Contact forces on a line: energy bounds for AABB and AAABB with masses 4 : 1

Particles on a continuous line, at zero total momentum, have H = Σpᵢ²/2mᵢ − Σgᵢⱼ δ(xᵢ − xⱼ), with ħ = 1, masses m_A = 4 and m_B = 1, and couplings g_AA = 3, g_AB = 2 and g_BB = 1. Like particles are bosons. Bound the bottom E of the spectrum of AABB and AAABB, and test its stability.

Bounds given as decimals are rounded outwards (lower ones down, upper ones up), and decimal values of ε down. Percentages come from the printed numbers.

Pairs. If the kinetic energy is shared out as Σaᵢⱼpᵢⱼ², with pᵢⱼ conjugate to xᵢ − xⱼ, each attractive pair contributes at least −g²/4a. With μ the reduced mass, the naive a = 1/[2μ(N − 1)], for N particles, drops the pairs' overall motion, and Hall and Post's a = (mᵢ + mⱼ)/(2μΣm) does not. Their optimized version also mixes spectators' momenta into each pᵢⱼ (particles are numbered alphabetically). Percentages are gaps to the best upper bound, relative to its size.
For AABB, the attractive pairs AA, AB and BB get a = (1/12, 5/24, 1/3) and E ≥ −27 + 4 × (−24/5) − 3/4 = −939/20 (111%), or a = (1/5, 5/16, 1/5) and E ≥ −45/4 + 4 × (−16/5) − 5/4 = −253/10 (14%). With p₁₂ = (p₁ − p₂)/2, p₁₃ = (p₁ − p₃)/2 + (11/30)p₂ + (1/3)p₄ and p₃₄ = (p₃ − p₄)/2, the shares can be a = (0.2291, 0.2926, 0.1870), rounded down, and E ≥ −24.83 (12%).
For AAABB, the attractive pairs AA, AB and BB get a = (1/16, 5/32, 1/4) and E ≥ 3 × (−36) + 6 × (−32/5) − 1 = −737/5 (133%), or a = (1/7, 25/112, 1/7) and E ≥ 3 × (−63/4) + 6 × (−112/25) − 7/4 = −1897/25 (20%). With p₁₂ = (p₁ − p₂)/2, p₁₄ = (p₁ − p₄)/2 + (7/19)(p₂ + p₃) + (13/38)p₅ and p₄₅ = (p₄ − p₅)/2, the shares can be a = (0.15736, 0.20145, 0.14285), rounded down, and E ≥ −74.43 (18%).

Orderings. Cut space into the orderings of the particles, and split each contact's g into shares y and y′ for the two orderings that meet there. In one ordering, give the particles numbers u that step up by y from left to right. Completing the squares |∂ᵢΨ + 2mᵢuᵢΨ|², with Σmu shifted to 0, absorbs those shares and leaves the energy ε = −2[Σmu² − (Σmu)²/Σm], so E ≥ min ε. One choice is y = g/2. Another is Barta's, 2mᵢuᵢ = −∂ᵢ ln ψ for ψ = exp(−Σκᵢⱼ|xᵢ − xⱼ|) with κ = μg, and then ε is ψ's local energy. Mirror images are counted together.
For AABB, κ = 6 (AA), 8/5 (AB) and 1/2 (BB).
ordering | ε for y = g/2 | 2mu from ψ | its ε
AABB | −441/20 | −46/5, 14/5, 27/10, 37/10 | −441/20
ABAB | −116/5 | −46/5, −1/2, 6, 37/10 | −441/20
ABBA | −101/4 | −46/5, −1/2, 1/2, 46/5 | −21.41
BAAB | −85/4 | −37/10, −6, 6, 37/10 | −22.69
Halving is limited by ABBA, where u = (0, 1, 3/2, 5/2) and E ≥ −2[113/4 − (25/2)²/10] = −101/4 (14%). Barta's choice is limited by BAAB, and gives E ≥ −22.69 (2.1%).
For AAABB, κ = 6 (AA), 8/5 (AB) and 1/2 (BB).
ordering | ε for y = g/2 | 2mu from ψ | its ε
AAABB | −1741/28 | −76/5, −16/5, 44/5, 43/10, 53/10 | −63.13
AABAB | −454/7 | −76/5, −16/5, 11/10, 12, 53/10 | −62.81
AABBA | −1917/28 | −76/5, −16/5, 11/10, 21/10, 76/5 | −1237/20
ABAAB | −1805/28 | −76/5, −21/10, 0, 12, 53/10 | −63.13
ABABA | −68 | −76/5, −21/10, 0, 21/10, 76/5 | −62.17
BAAAB | −61 | −53/10, −12, 0, 12, 53/10 | −64.09
Halving is limited by AABBA, where u = (0, 3/2, 5/2, 3, 4) and E ≥ −2[353/4 − (55/2)²/14] = −1917/28 (8.3%). Barta's choice is limited by BAAAB, and gives E ≥ −64.09 (1.4%).

Best shares. Maximizing min ε, with y + y′ ≥ g at each contact, is a convex problem, whose solution is rounded here. The last column compares its multipliers with the orderings' probabilities in the best one-term trial state shown below, each rounded so that they add up to 1. For AABB:
ordering | y | ε | probability
AABB | 1.5, 1.013, 0.5 | −22.22 | 0.380 / 0.383
ABAB | 0.932, 0.987, 1.078 | −22.23 | 0.251 / 0.252
ABBA | 0.922, 0.5, 0.922 | −22.23 | 0.049 / 0.051
BAAB | 1.068, 1.5, 1.068 | −22.23 | 0.320 / 0.314
So E ≥ −22.23, and with six decimals in y, E ≥ −22.2211 (0.0059%, 0.05 s).
For AAABB:
ordering | y | ε | probability
AAABB | 1.5, 1.5, 1.055, 0.5 | −63.23 | 0.303 / 0.304
AABAB | 1.5, 0.974, 0.945, 1.12 | −63.21 | 0.168 / 0.169
AABBA | 1.5, 0.963, 0.5, 0.88 | −63.26 | 0.057 / 0.059
ABAAB | 0.891, 1.026, 1.5, 1.118 | −63.22 | 0.179 / 0.180
ABABA | 0.882, 1.037, 1.037, 0.882 | −63.23 | 0.031 / 0.031
BAAAB | 1.109, 1.5, 1.5, 1.109 | −63.23 | 0.262 / 0.257
So E ≥ −63.26, and with six decimals in y, E ≥ −63.2217 (0.0032%, 0.03 s).

Upper bounds. The state exp(−Σ c × gap between neighbours) is continuous if each rate c depends only on the two groups that the gap separates, and an ordering then has weight Π1/c, as does its mirror image.
For AABB, ψ has c = 46/5 (A|ABB), 37/10 (B|AAB), 32/5 (AA|BB) and 97/10 (AB|AB), and the weighted mean of its unrounded ε gives E ≤ −22.21. A sum of six such terms gives −22.2198 (0.3 s).
For AAABB, ψ has c = 76/5 (A|AABB), 53/10 (B|AAAB), 92/5 (AA|ABB), 173/10 (AB|AAB) and 48/5 (BB|AAA), and the weighted mean of its unrounded ε gives E ≤ −63.21. A sum of six such terms gives −63.2197 (0.2 s).

Result. The same method bounds the fragments, whose energies are the break-up thresholds. For AABB, −22.2211 ≤ E ≤ −22.2198. The thresholds obey E(AAB) ≥ −14.7047, E(BB) + E(AA) ≥ −9.2500, E(ABB) ≥ −4.2300 and E(AB) + E(AB) ≥ −3.2000, so AABB is stable by at least 7.5. For AAABB, −63.2217 ≤ E ≤ −63.2197. The thresholds obey E(AAAB) ≥ −48.3139, E(AAA) + E(BB) ≥ −36.2500, E(AABB) ≥ −22.2211 and E(AAB) + E(AB) ≥ −16.3047, and the rest are no lower than the last, so AAABB is stable by at least 14.